Sums of squares for the gap of a 5-state chain with a matrix-product ground state

On an infinite chain with the states |0⟩, |1⟩, |2⟩, |3⟩, |4⟩, Ω has amplitudes ⋯A(s₁)A(s₂)⋯, where
A(0) = [[0,0,2], [0,0,0], [0,0,0]]
A(1) = [[0,0,0], [0,0,0], [2,0,0]]
A(2) = [[0,1,0], [0,0,2], [0,0,0]]
A(3) = [[0,0,0], [2,0,0], [0,−2,0]]
A(4) = [[2,0,0], [0,1,0], [0,0,−1]]
In H = Σhᵢ, each h projects 2 adjacent sites on the kernel of their density matrix in Ω. Bound the bulk gap Δ.

All bounds are rounded outwards (lower ones down, upper ones up). The percentage width comes from the printed bounds.

The entries of A(s₁)A(s₂) give the 2-site states that occur in Ω:
(1,1): 4|01⟩ + 2|23⟩ + 4|44⟩
(1,2): −4|03⟩ + |24⟩ + 2|42⟩
(1,3): −2|04⟩ + 2|22⟩ + 4|40⟩
(2,1): 4|21⟩ + 4|34⟩ + 2|43⟩
(2,2): −4|23⟩ + 2|32⟩ + |44⟩
(2,3): −2|24⟩ + 4|30⟩ + 2|42⟩
(3,1): 4|14⟩ − 4|33⟩ − 2|41⟩
(3,2): 2|12⟩ − 2|34⟩ + 2|43⟩
(3,3): 4|10⟩ − 4|32⟩ + |44⟩
They span 9 of 25 dimensions. Products of length 2 span all 3×3 matrices and 3 sites have exactly 9 zero-energy states. So on any longer stretch those differ only by their end indices, and Ω is the infinite chain's only one. The range of h, split into the parts P that it does not mix, is the orthogonal complement, spanned by these vectors:
P₁: |00⟩; |02⟩; |11⟩; |13⟩; |20⟩; |31⟩
P₂: |01⟩ − 4|10⟩ − 2|23⟩ − 4|32⟩; 4|01⟩ + 3|10⟩ + 2|32⟩ − 4|44⟩
P₃: |03⟩ − |30⟩ + 2|42⟩; |03⟩ + 4|24⟩ + 2|30⟩
P₄: |04⟩ + |22⟩; |04⟩ − |22⟩ + |40⟩
P₅: |12⟩ − |21⟩ + |34⟩; 2|12⟩ + |21⟩ − 2|43⟩
P₆: |14⟩ + |33⟩; |14⟩ + 2|41⟩

The transfer map E(X) = ΣA(s)XA(s)ᵀ is [[4,1,4], [4,1,4], [4,4,1]] on X₁₁,X₂₂,X₃₃, [[2,2], [−4,−1]] on X₁₂,X₂₃ (likewise transposed) and −2 on X₁₃ (likewise transposed). From (x + 3)(x + 2)²x(x − 9)(x² − x + 6)² = 0 its top eigenvalue is λ = 9, with left eigenvector L = diag(4, 2, 3) and right R = diag(1, 1, 1). The next in modulus is −3, so the correlation length is 0.910.

One site has density matrix [[16,0,0,0,0], [0,12,0,0,0], [0,0,12,0,0], [0,0,0,20,0], [0,0,0,0,21]]/81. A single mode Σₓe^(ikx)(Oₓ − ⟨O⟩)Ω is orthogonal to Ω, so Δ is at most its energy f/S, where f and S are the Fourier sums over all x of ⟨O₀†HOₓ⟩ and of the connected Cₓ = ⟨O₀†Oₓ⟩. Cₓ and S come from unrounded values. The 9 best distinct bounds from the |s⟩⟨t|, with k the best multiple of π/2 or π/3 for each O:
O | ⟨O⟩ | C₀, C₁, C₂ | f | k | S | Δ ≤
|0⟩⟨0| | 16/81 | 0.159, −256/6561, 0 | 0.1612 − (64/2187) cos k | π | 0.2365 | 0.806
|0⟩⟨2| | 0 | 4/27, 0, −128/6561 | 0.1407 + 0.002809 cos k | π/2 | 0.1897 | 0.742
|2⟩⟨0| | 0 | 16/81, 0, −128/6561 | 0.1965 − 0.005619 cos k | π/2 | 0.2391 | 0.822
|2⟩⟨2| | 4/27 | 92/729, 0, 16/2187 | 0.14752 + 0.027358 cos k | π | 4/27 | 0.812
|3⟩⟨1| | 0 | 4/27, 0, −32/2187 | 0.08511 − (16/3159) cos k | π/2 | 0.1793 | 0.475
|3⟩⟨3| | 20/81 | 0.186, 32/6561, 0 | 0.1833 + 0.06478 cos k | π | 0.1762 | 0.673
|3⟩⟨4| | 0 | 7/27, 4/729, −68/6561 | 0.2578 + 0.02628 cos k | π/2 | 0.2812 | 0.917
|4⟩⟨0| | 0 | 16/81, −32/729, 64/6561 | 0.21644 − 0.036886 cos k | π | 176/567 | 0.817
|4⟩⟨1| | 0 | 4/27, −8/243, 16/2187 | 0.1745 − 0.02766 cos k | π | 44/189 | 0.869
Optimizing a plane wave of one tensor B that replaces the A's on 1, 2, 3 sites (36, 180, 900 parameters, 6 s) gives Δ ≤ 0.259, 0.233, 0.231 at k = 5π/12, 19π/48, 19π/48.

Lower bounds. Let εₘ be the least nonzero level of m consecutive terms with open ends. Terms more than 1 apart commute, so their products are ≥ 0, and ‖h‖ ≤ 1. Squaring the block and adding its translates, as Knabe did, then gives Δ ≥ (mεₘ − 1)/(m − 1), which no length below makes positive. Gosset and Mozgunov's weights j(m + 1 − j) on the terms give (25/21)(ε₄ − 1/5) at m = 4. More flexibly, a semidefinite program makes Σᵢⱼhᵢhⱼ/(m − |i − j|) − γΣhᵢ/m + Y⊗1 − 1⊗Y ≥ 0 on the block, where Y acts on the excited states of m − 1 terms, within each class of strings that they connect. Over all translates Y cancels and only distant products are missing, so H² ≥ γH and Δ ≥ γ.
m | largest matrix | εₘ ≥ | Gosset–Mozgunov | unknowns in Y | γ | seconds
2 | 19 | 0.1967 | none | 21 | fails (≈ −0.38) | 0.05
3 | 85 | 0.2124 | none | 768 | 0.192 | 0.9
4 | 381 | 0.2128 | 8/525 | – | not run | 0.5

What mattered at m = 3. Each version of that inequality is limited by a worst block state (uncertified), whose products at distance 0, 1, … add up to about the best γ, in units of its energy. With Y = 0 it has 4, 52, 44% of its energy on successive terms, whereas Y forces equal shares.
version | % of its energy in the leading parts of h | products by distance | γ
Y = 0 | P₃: 35, P₁: 32, P₄: 22, P₂: 7, the rest: 4 | 1.000, −1.190, 0.042 | none
no products beyond distance 1 | P₁: 29, P₅: 22, P₃: 18, P₂: 17, the rest: 14 | 1.000, −1.092 | none
full | P₃: 27, P₁: 24, P₅: 19, P₂: 13, the rest: 17 | 1.000, −0.882, 0.075 | 0.192
The best trial state puts 27, 9, 31, 12, 20, 1% of its energy in P₁, P₂, P₃, P₄, P₅, P₆.

So 0.192 ≤ Δ ≤ 0.231, a width of 17% of the upper bound. A ring of 6 sites has gap 0.234 (uncertified), but these bounds are for the infinite chain.